# Squares that vanish on the high-spin state: the three half-filled orbitals of CoF₄²⁻, taken as a quartet

CoF₄²⁻, tetrahedral at the metal. We keep 3 electrons in 3 localized ROHF/def2-SVP orbitals of the quartet, and freeze the other 62. Half filled in the mean field: 1 = dx²−y²(Co), 2 = d′′(Co), 3 = d′′′(Co).

H = Σ h_pq E_pq + ½ Σ (pq|rs) (E_pq E_rs − δ_qr E_ps), where E_pq = a†_p↑ a_q↑ + a†_p↓ a_q↓. It is defined by these rounded integrals, in millihartree, with h_pq = h_qp and (pq|rs) = (qp|rs) = (rs|pq). Any others are zero.
h11 = −1899, h22 = −1899, h33 = −1899
(11|11) = 974, (11|22) = 898, (11|33) = 898, (22|22) = 974, (22|33) = 899, (33|33) = 974
(12|12) = 38, (13|13) = 37, (23|23) = 38

Proved bounds are rounded outwards. Means, estimates and other approximate numbers below are rounded one at a time, so a list of them can miss its exact total in the last digit, and one that shows as zero may just be small.

The determinant |↑↑↑⟩, with every spin up, is the only one with its spin, so it is an exact eigenstate. Its energy is E₀ = −1899 − 1899 − 1899 + 898 + 898 + 899 − 38 − 37 − 38 = −3115. Is it the lowest state of 3 electrons, and by how much? The aim is to decide that by writing H − E₀ as a sum of squares |A|² = A†A with nothing left over.

Diagonalizing in floating point finds no lower state, so try to prove that there is none.

## Which squares can appear

The squares must add up to zero in this state, so each A must annihilate it. Write E12 for E_pq with p = 1 and q = 2, n1 = E11 and T12 = E12 + E21. The state has no singlet pair to remove and no room to add one, so P_pp = a_p↓ a_p↑ and P_pq = a_q↓ a_p↑ + a_p↓ a_q↑ annihilate it, and so do their adjoints. No electron can move either, so E_pq − δ_pq annihilates it too. Operators that remove a triplet pair don't, so the repulsion of triplet pairs has to be disposed of in some other way. Between the pairs pq and rs it is (pr|qs) − (ps|qr), with the lower triangle
12: 860
13: 0, 861
23: 0, 0, 861

## Cancelling the triplet repulsion

Each electron has two partners, so for any symmetric matrix λ we may subtract λ(1) + λ(2) from the repulsion of every pair if we add 2 λ to h. With three orbitals, λ has just as many elements as the triplet matrix, and cancels it exactly. The diagonal needs λ_pp + λ_qq = (pp|qq) − (pq|pq), and the rest λ_pq = (pq|rr) − (pr|rq), where r is the third orbital:
λ11 = 430, λ22 = 430, λ33 = 431

What remains is H − E₀ = Σ M_xy P_x†P_y + f. Between the pairs pq and rs, M is half of (pr|qs) + (ps|qr) for the shifted repulsion:
P11: 114
P22: 38, 114
P33: 37, 38, 112
P12: 0, 0, 0, 38
P13: 0, 0, 0, 0, 37
P23: 0, 0, 0, 0, 0, 38
The one-electron part f vanishes in the high-spin state. With its highest level taken as zero, it is
f = 4 − 2 n1 − 2 n2

## Paying for the one-electron part

Let N_s = Σ |P_pp|² + ½ Σ_{p<q} |P_pq|² count the singlet pairs. It equals (3.75 − S(S + 1))/2 for total spin S, and so does the same sum for the adjoints. Call the margin of a matrix the largest γ for which its quadratic form is still a sum of squares after subtracting γ N_s. It is the lowest eigenvalue between normalized pairs, which we round down and check exactly. M has the margin 74, but f favours pairing the electrons in its lowest eigenvectors, and has to be paid for first.

The squares of the adjoints supply one-electron terms. For different p, q and r,
P_pp P_pp† − P_pp† P_pp = 1 − n_p
P_pq P_pq† − P_pq† P_pq = 2 − n_p − n_q
P_pq P_pp† − P_pp† P_pq = −E_pq
P_rq P_rp† − P_rp† P_rq = −E_pq
So look for a symmetric Q with Σ Q_xy (P_y P_x† − P_x† P_y) = f, up to a multiple of the fixed number of electrons. Then what remains is Σ Q_xy P_y P_x† + Σ (M − Q)_xy P_x†P_y. The simplest solution pays for each level with its own P_pp, and for each hop with the P_pp of the lower of its two orbitals:
Q(P11, P11) = 2, Q(P22, P22) = 2
Q has the margin 0 and M − Q has 73.6, so H − E₀ ≥ 73.6 N_s.

There are more unknowns than equations, so the other pairs can share the load. A numerical search for the largest total margin reaches about 74.0 (computed, not proved), and its rounded Q gains only 0.4 over the simplest solution, so we keep the simplest one.

## Result

So it is proved that the multiplet with S = 3/2 is the only ground state of this Hamiltonian, as Hund's first rule would suggest, with the energy −3115 exactly, and that every other spin lies above it by at least the amount in the table. Only these orbitals take part, and they were optimized for one spin, so this doesn't settle the molecule's own spin.
The last column comes from diagonalizing in floating point, and isn't part of the proof.

| S | N_s | lower bound on its energy minus E₀ | computed |
| --- | --- | --- | --- |
| 1/2 | 1.5 | 110.4 | 112.0 |

# The same method for the three half-filled orbitals of CoF₄²⁻ with its Co–F5 bond stretched to 2.15 Å, taken as a quartet

CoF₄²⁻, tetrahedral at the metal, with its Co–F5 bond stretched from 1.87 to 2.15 Å. We keep 3 electrons in 3 localized ROHF/def2-SVP orbitals of the quartet, and freeze the other 62. Half filled in the mean field: 1 = d′′(Co), 2 = d′′′(Co), 3 = d′′′′(Co).

H = Σ h_pq E_pq + ½ Σ (pq|rs) (E_pq E_rs − δ_qr E_ps), where E_pq = a†_p↑ a_q↑ + a†_p↓ a_q↓. It is defined by these rounded integrals, in millihartree, with h_pq = h_qp and (pq|rs) = (qp|rs) = (rs|pq). Any others are zero.
h11 = −1945, h22 = −1936, h33 = −1936
(11|11) = 980, (11|22) = 901, (11|33) = 901, (22|22) = 975, (22|33) = 901, (33|33) = 975
(12|12) = 38, (13|13) = 38, (23|23) = 37

The determinant |↑↑↑⟩, with every spin up, is the only one with its spin, so it is an exact eigenstate. Its energy is E₀ = −1945 − 1936 − 1936 + 901 + 901 + 901 − 38 − 38 − 37 = −3227. Is it the lowest state of 3 electrons, and by how much? The aim is to decide that by writing H − E₀ as a sum of squares |A|² = A†A with nothing left over.

Diagonalizing in floating point finds no lower state, so try to prove that there is none.

## Which squares can appear

The state has no singlet pair to remove and no room to add one, so P_pp = a_p↓ a_p↑ and P_pq = a_q↓ a_p↑ + a_p↓ a_q↑ annihilate it, and so do their adjoints. Operators that remove a triplet pair don't, so the repulsion of triplet pairs has to be disposed of in some other way. Between the pairs pq and rs it is (pr|qs) − (ps|qr), with the lower triangle
12: 863
13: 0, 863
23: 0, 0, 864

## Cancelling the triplet repulsion

Each electron has two partners, so for any symmetric matrix λ we may subtract λ(1) + λ(2) from the repulsion of every pair if we add 2 λ to h. The diagonal needs λ_pp + λ_qq = (pp|qq) − (pq|pq), and the rest λ_pq = (pq|rr) − (pr|rq), where r is the third orbital:
λ11 = 431, λ22 = 432, λ33 = 432

What remains is H − E₀ = Σ M_xy P_x†P_y + f. Between the pairs pq and rs, M is half of (pr|qs) + (ps|qr) for the shifted repulsion:
P11: 118
P22: 38, 111
P33: 38, 37, 111
P12: 0, 0, 0, 38
P13: 0, 0, 0, 0, 38
P23: 0, 0, 0, 0, 0, 37
The one-electron part f vanishes in the high-spin state. With its highest level taken as zero, it is
f = 11 − 11 n1

## Paying for the one-electron part

Let N_s = Σ |P_pp|² + ½ Σ_{p<q} |P_pq|² count the singlet pairs. It equals (3.75 − S(S + 1))/2 for total spin S, and so does the same sum for the adjoints. M has the margin 74, but f favours pairing the electrons in its lowest eigenvectors, and has to be paid for first.

The simplest solution pays for each level with its own P_pp, and for each hop with the P_pp of the lower of its two orbitals:
Q(P11, P11) = 11
Q has the margin 0 and M − Q has 69.9, so H − E₀ ≥ 69.9 N_s.

A numerical search for the largest total margin reaches about 74.0 (computed, not proved), and its rounded Q is
Q(P11, P11) = 11, Q(P22, P22) = 1, Q(P33, P33) = 1, Q(P12, P12) = 1, Q(P13, P13) = 1, Q(P11, P22) = 4, Q(P11, P33) = 4, Q(P22, P33) = 1
Q has the margin −0.8 and M − Q has 74, so H − E₀ ≥ 73.2 N_s.

## Result

So it is proved that the multiplet with S = 3/2 is the only ground state of this Hamiltonian, as Hund's first rule would suggest, with the energy −3227 exactly, and that every other spin lies above it by at least the amount in the table. Only these orbitals take part, and they were optimized for one spin, so this doesn't settle the molecule's own spin.
The last column comes from diagonalizing in floating point, and isn't part of the proof.

| S | N_s | lower bound on its energy minus E₀ | computed |
| --- | --- | --- | --- |
| 1/2 | 1.5 | 109.8 | 112.0 |

# The same method for the three half-filled orbitals of CoF₄²⁻ with its Co–F5 bond stretched to 2.55 Å, taken as a quartet

CoF₄²⁻, tetrahedral at the metal, with its Co–F5 bond stretched from 1.87 to 2.55 Å. We keep 3 electrons in 3 localized ROHF/def2-SVP orbitals of the quartet, and freeze the other 62. Half filled in the mean field: 1 = d′′(Co), 2 = d′′′(Co), 3 = d′′′′(Co).

H = Σ h_pq E_pq + ½ Σ (pq|rs) (E_pq E_rs − δ_qr E_ps), where E_pq = a†_p↑ a_q↑ + a†_p↓ a_q↓. It is defined by these rounded integrals, in millihartree, with h_pq = h_qp and (pq|rs) = (qp|rs) = (rs|pq). Any others are zero.
h11 = −1986, h22 = −1975, h33 = −1975
(11|11) = 979, (11|22) = 899, (11|33) = 899, (22|22) = 975, (22|33) = 903, (33|33) = 975
(12|12) = 39, (13|13) = 39, (23|23) = 36

The determinant |↑↑↑⟩, with every spin up, is the only one with its spin, so it is an exact eigenstate. Its energy is E₀ = −1986 − 1975 − 1975 + 899 + 899 + 903 − 39 − 39 − 36 = −3349. Is it the lowest state of 3 electrons, and by how much? The aim is to decide that by writing H − E₀ as a sum of squares |A|² = A†A with nothing left over.

Diagonalizing in floating point finds no lower state, so try to prove that there is none.

## Which squares can appear

The state has no singlet pair to remove and no room to add one, so P_pp = a_p↓ a_p↑ and P_pq = a_q↓ a_p↑ + a_p↓ a_q↑ annihilate it, and so do their adjoints. Operators that remove a triplet pair don't, so the repulsion of triplet pairs has to be disposed of in some other way. Between the pairs pq and rs it is (pr|qs) − (ps|qr), with the lower triangle
12: 860
13: 0, 860
23: 0, 0, 867

## Cancelling the triplet repulsion

Each electron has two partners, so for any symmetric matrix λ we may subtract λ(1) + λ(2) from the repulsion of every pair if we add 2 λ to h. The diagonal needs λ_pp + λ_qq = (pp|qq) − (pq|pq), and the rest λ_pq = (pq|rr) − (pr|rq), where r is the third orbital:
λ11 = 426.5, λ22 = 433.5, λ33 = 433.5

What remains is H − E₀ = Σ M_xy P_x†P_y + f. Between the pairs pq and rs, M is half of (pr|qs) + (ps|qr) for the shifted repulsion:
P11: 126
P22: 39, 108
P33: 39, 36, 108
P12: 0, 0, 0, 39
P13: 0, 0, 0, 0, 39
P23: 0, 0, 0, 0, 0, 36
The one-electron part f vanishes in the high-spin state. With its highest level taken as zero, it is
f = 25 − 25 n1

## Paying for the one-electron part

Let N_s = Σ |P_pp|² + ½ Σ_{p<q} |P_pq|² count the singlet pairs. It equals (3.75 − S(S + 1))/2 for total spin S, and so does the same sum for the adjoints. M has the margin 72, but f favours pairing the electrons in its lowest eigenvectors, and has to be paid for first.

The simplest solution pays for each level with its own P_pp, and for each hop with the P_pp of the lower of its two orbitals:
Q(P11, P11) = 25
Q has the margin 0 and M − Q has 63.3, so H − E₀ ≥ 63.3 N_s.

A numerical search for the largest total margin reaches about 72.0 (computed, not proved), and its rounded Q is
Q(P11, P11) = 24, Q(P22, P22) = 2, Q(P33, P33) = 2, Q(P12, P12) = 3, Q(P13, P13) = 3, Q(P11, P22) = 7, Q(P11, P33) = 7, Q(P22, P33) = 2
Q has the margin −0.1 and M − Q has 71.9, so H − E₀ ≥ 71.8 N_s.

## Result

So it is proved that the multiplet with S = 3/2 is the only ground state of this Hamiltonian, as Hund's first rule would suggest, with the energy −3349 exactly, and that every other spin lies above it by at least the amount in the table. Only these orbitals take part, and they were optimized for one spin, so this doesn't settle the molecule's own spin.
The last column comes from diagonalizing in floating point, and isn't part of the proof.

| S | N_s | lower bound on its energy minus E₀ | computed |
| --- | --- | --- | --- |
| 1/2 | 1.5 | 107.7 | 111.0 |

# The same method for the two half-filled orbitals of triplet oxazole

Triplet oxazole (C₃H₃NO, SMILES c1cocn1, with its heavy atoms numbered from the left). Bond lengths in Å: C4–N 1.33; C1–N 1.30. We keep 2 electrons in 2 localized ROHF/6-31G orbitals of the triplet, and freeze the other 34. Half filled in the mean field: 1 = sp(C2), 2 = p(C1) − p(C4).

H = Σ h_pq E_pq + ½ Σ (pq|rs) (E_pq E_rs − δ_qr E_ps), where E_pq = a†_p↑ a_q↑ + a†_p↓ a_q↓. It is defined by these rounded integrals, in millihartree, with h_pq = h_qp and (pq|rs) = (qp|rs) = (rs|pq). Any others are zero.
h11 = −675, h22 = −560, h12 = 74
(11|11) = 582, (11|22) = 242, (22|22) = 435
(12|12) = 3
(11|12) = 1, (22|12) = −6

The determinant |↑↑⟩, with every spin up, is the only one with its spin, so it is an exact eigenstate. Its energy is E₀ = −675 − 560 + 242 − 3 = −996. Is it the lowest state of 2 electrons, and by how much? The aim is to decide that by writing H − E₀ as a sum of squares |A|² = A†A with nothing left over.

Let E be the lowest energy. Diagonalizing in floating point puts it below E₀, so first prove that.

## A trial state

H is small enough to diagonalize numerically, so we use the ground state and its energy to choose a short trial state, allowing up to seven configurations and 26 determinants in all. For an upper bound, mix these configurations, where |↑↓⟩ means a†_1↑ a†_2↓ acting on the vacuum, and so on:
φ1 = |↑↓⟩ − |↓↑⟩
φ2 = |20⟩
φ3 = |02⟩
The determinant |↑↓⟩ has the energy −675 − 560 + 242 = −993. By the Slater–Condon rules, the lower triangle of ⟨φi|H + 993|φj⟩ is
φ1: 6
φ2: 150, 225
φ3: 136, 3, 308
Take ψ = 10 φ1 − 5 φ2 − 4 φ3. Then ⟨ψ|H + 993|ψ⟩ = −14607 and ⟨ψ|ψ⟩ = 241, so E ≤ −993 − 14607/241 ≤ −1053.6.

That is at least 57.6 below E₀, so the high-spin state isn't the ground state, and something must be left over. The same squares will then bound how much lower the other spins can be.

## Which squares can appear

The state has no singlet pair to remove and no room to add one, so P_pp = a_p↓ a_p↑ and P_pq = a_q↓ a_p↑ + a_p↓ a_q↑ annihilate it, and so do their adjoints. Operators that remove a triplet pair don't, so the repulsion of triplet pairs has to be disposed of in some other way. Between the pairs pq and rs it is (pr|qs) − (ps|qr), with the lower triangle
12: 239

## Cancelling the triplet repulsion

Each electron has one partner, so for any symmetric matrix λ we may subtract λ(1) + λ(2) from the repulsion of every pair if we add λ to h. With one triplet pair, half its repulsion on the diagonal of λ cancels it:
λ11 = 119.5, λ22 = 119.5

What remains is H − E₀ = Σ M_xy P_x†P_y + f. Between the pairs pq and rs, M is half of (pr|qs) + (ps|qr) for the shifted repulsion:
P11: 343
P22: 3, 196
P12: 1, −6, 3
The one-electron part f vanishes in the high-spin state. With its highest level taken as zero, it is
f = 115 − 115 n1 + 74 T12

## Paying for the one-electron part

Let N_s = Σ |P_pp|² + ½ Σ_{p<q} |P_pq|² count the singlet pairs. It equals (2 − S(S + 1))/2 for total spin S, and so does the same sum for the adjoints. M has the margin 5.6, but f favours pairing the electrons in its lowest eigenvectors, and has to be paid for first.

The simplest solution pays for each level with its own P_pp, and for each hop with the P_pp of the lower of its two orbitals:
Q(P11, P11) = 115, Q(P11, P12) = −74
Q has the margin −62 and M − Q has −36.9, so H − E₀ ≥ −98.9 N_s.

A numerical search for the largest total margin reaches about −57.9 (computed, not proved), and its rounded Q is
Q(P11, P11) = 155, Q(P22, P22) = 40, Q(P12, P12) = 15, Q(P11, P22) = 79, Q(P11, P12) = −49, Q(P22, P12) = −25
Q has the margin −0.9 and M − Q has −57, so H − E₀ ≥ −57.9 N_s.

## Result

So it is proved that the ground state of this Hamiltonian lies between 57.6 and 57.9 below the high-spin state, and that each spin obeys the bound in the table.
The last column comes from diagonalizing in floating point, and isn't part of the proof.

| S | N_s | lower bound on its energy minus E₀ | computed |
| --- | --- | --- | --- |
| 0 | 1 | −57.9 | −57.9 |

# The same method for one As–S π bond and one unpaired electron of AsS at 2.35 Å

AsS, with its nuclei 2.35 Å apart along z. We keep 3 electrons in 3 localized ROHF/def2-SVP orbitals of the doublet, and freeze the other 46. Filled in the mean field: 1 = πy(As–S). Half filled: 2 = px(As). Empty: 3 = πy*(As–S).

H = Σ h_pq E_pq + ½ Σ (pq|rs) (E_pq E_rs − δ_qr E_ps), where E_pq = a†_p↑ a_q↑ + a†_p↓ a_q↓. It is defined by these rounded integrals, in units of 10 millihartree, with h_pq = h_qp and (pq|rs) = (qp|rs) = (rs|pq). Any others are zero.
h11 = −95, h22 = −86, h33 = −84, h13 = 1
(11|11) = 35, (11|22) = 25, (11|33) = 30, (22|22) = 37, (22|33) = 30, (33|33) = 32
(12|12) = 1, (13|13) = 10, (23|23) = 2
(11|13) = −6, (22|13) = 5, (33|13) = 2
(12|23) = 1

The determinant |↑↑↑⟩, with every spin up, is the only one with its spin, so it is an exact eigenstate. Its energy is E₀ = −95 − 86 − 84 + 25 + 30 + 30 − 1 − 10 − 2 = −193. Is it the lowest state of 3 electrons, and by how much? The aim is to decide that by writing H − E₀ as a sum of squares |A|² = A†A with nothing left over.

Let E be the lowest energy. Diagonalizing in floating point puts it below E₀, so first prove that.

## A trial state

H is small enough to diagonalize numerically, so we use the ground state and its energy to choose a short trial state, allowing up to seven configurations and 26 determinants in all. For an upper bound, mix these configurations, where |2↑0⟩ means a†_1↑ a†_1↓ a†_2↑ acting on the vacuum, and so on:
φ1 = |2↑0⟩
φ2 = |0↑2⟩
φ3 = |↑↓↑⟩ − |↓↑↑⟩
The determinant |2↑0⟩ has the energy −2·95 − 86 + 35 + 2·25 − 1 = −192. By the Slater–Condon rules, the lower triangle of ⟨φi|H + 192|φj⟩ is
φ1: 0
φ2: 10, 28
φ3: 2, −9, 14
Take ψ = 20 φ1 − 8 φ2 − 5 φ3. Then ⟨ψ|H + 192|ψ⟩ = −2178 and ⟨ψ|ψ⟩ = 514, so E ≤ −192 − 2178/514 ≤ −196.23.

That is at least 3.23 below E₀, so the high-spin state isn't the ground state, and something must be left over.

## Which squares can appear

The state has no singlet pair to remove and no room to add one, so P_pp = a_p↓ a_p↑ and P_pq = a_q↓ a_p↑ + a_p↓ a_q↑ annihilate it, and so do their adjoints. Operators that remove a triplet pair don't, so the repulsion of triplet pairs has to be disposed of in some other way. Between the pairs pq and rs it is (pr|qs) − (ps|qr), with the lower triangle
12: 24
13: 0, 20
23: −4, 0, 28

## Cancelling the triplet repulsion

Each electron has two partners, so for any symmetric matrix λ we may subtract λ(1) + λ(2) from the repulsion of every pair if we add 2 λ to h. The diagonal needs λ_pp + λ_qq = (pp|qq) − (pq|pq), and the rest λ_pq = (pq|rr) − (pr|rq), where r is the third orbital:
λ11 = 8, λ22 = 16, λ33 = 12, λ13 = 4

What remains is H − E₀ = Σ M_xy P_x†P_y + f. Between the pairs pq and rs, M is half of (pr|qs) + (ps|qr) for the shifted repulsion:
P11: 19
P22: 1, 5
P33: 10, 2, 8
P12: 0, 0, 0, 1
P13: −10, 1, −2, 0, 10
P23: 0, 0, 0, 1, 0, 2
The one-electron part f vanishes in the high-spin state. With its highest level taken as zero, it is
f = 31 − 25 n1 − 6 n3 + 9 T13

## Paying for the one-electron part

Let N_s = Σ |P_pp|² + ½ Σ_{p<q} |P_pq|² count the singlet pairs. It equals (3.75 − S(S + 1))/2 for total spin S, and so does the same sum for the adjoints. M has the margin 0.22, but f favours pairing the electrons in its lowest eigenvectors, and has to be paid for first.

The simplest solution pays for each level with its own P_pp, and for each hop with the P_pp of the lower of its two orbitals:
Q(P11, P11) = 25, Q(P33, P33) = 6, Q(P11, P13) = −9
Q has the margin −5.34 and M − Q has −12.79, so H − E₀ ≥ −18.13 N_s.

A numerical search for the largest total margin reaches about −2.61 (computed, not proved), and its rounded Q is
Q(P11, P11) = 19.1, Q(P33, P33) = 2.2, Q(P12, P12) = 2.3, Q(P13, P13) = 6.1, Q(P23, P23) = 0.2, Q(P11, P22) = 0.5, Q(P11, P33) = 6, Q(P11, P13) = −8.1, Q(P22, P33) = 0.2, Q(P33, P13) = −1.6, Q(P12, P23) = 0.7
Q has the margin −0.06 and M − Q has −2.66, so H − E₀ ≥ −2.72 N_s.

## Result

So it is proved that the ground state of this Hamiltonian lies between 3.23 and 4.08 below the high-spin state, and that each spin obeys the bound in the table.
The last column comes from diagonalizing in floating point, and isn't part of the proof.

| S | N_s | lower bound on its energy minus E₀ | computed |
| --- | --- | --- | --- |
| 1/2 | 1.5 | −4.08 | −3.29 |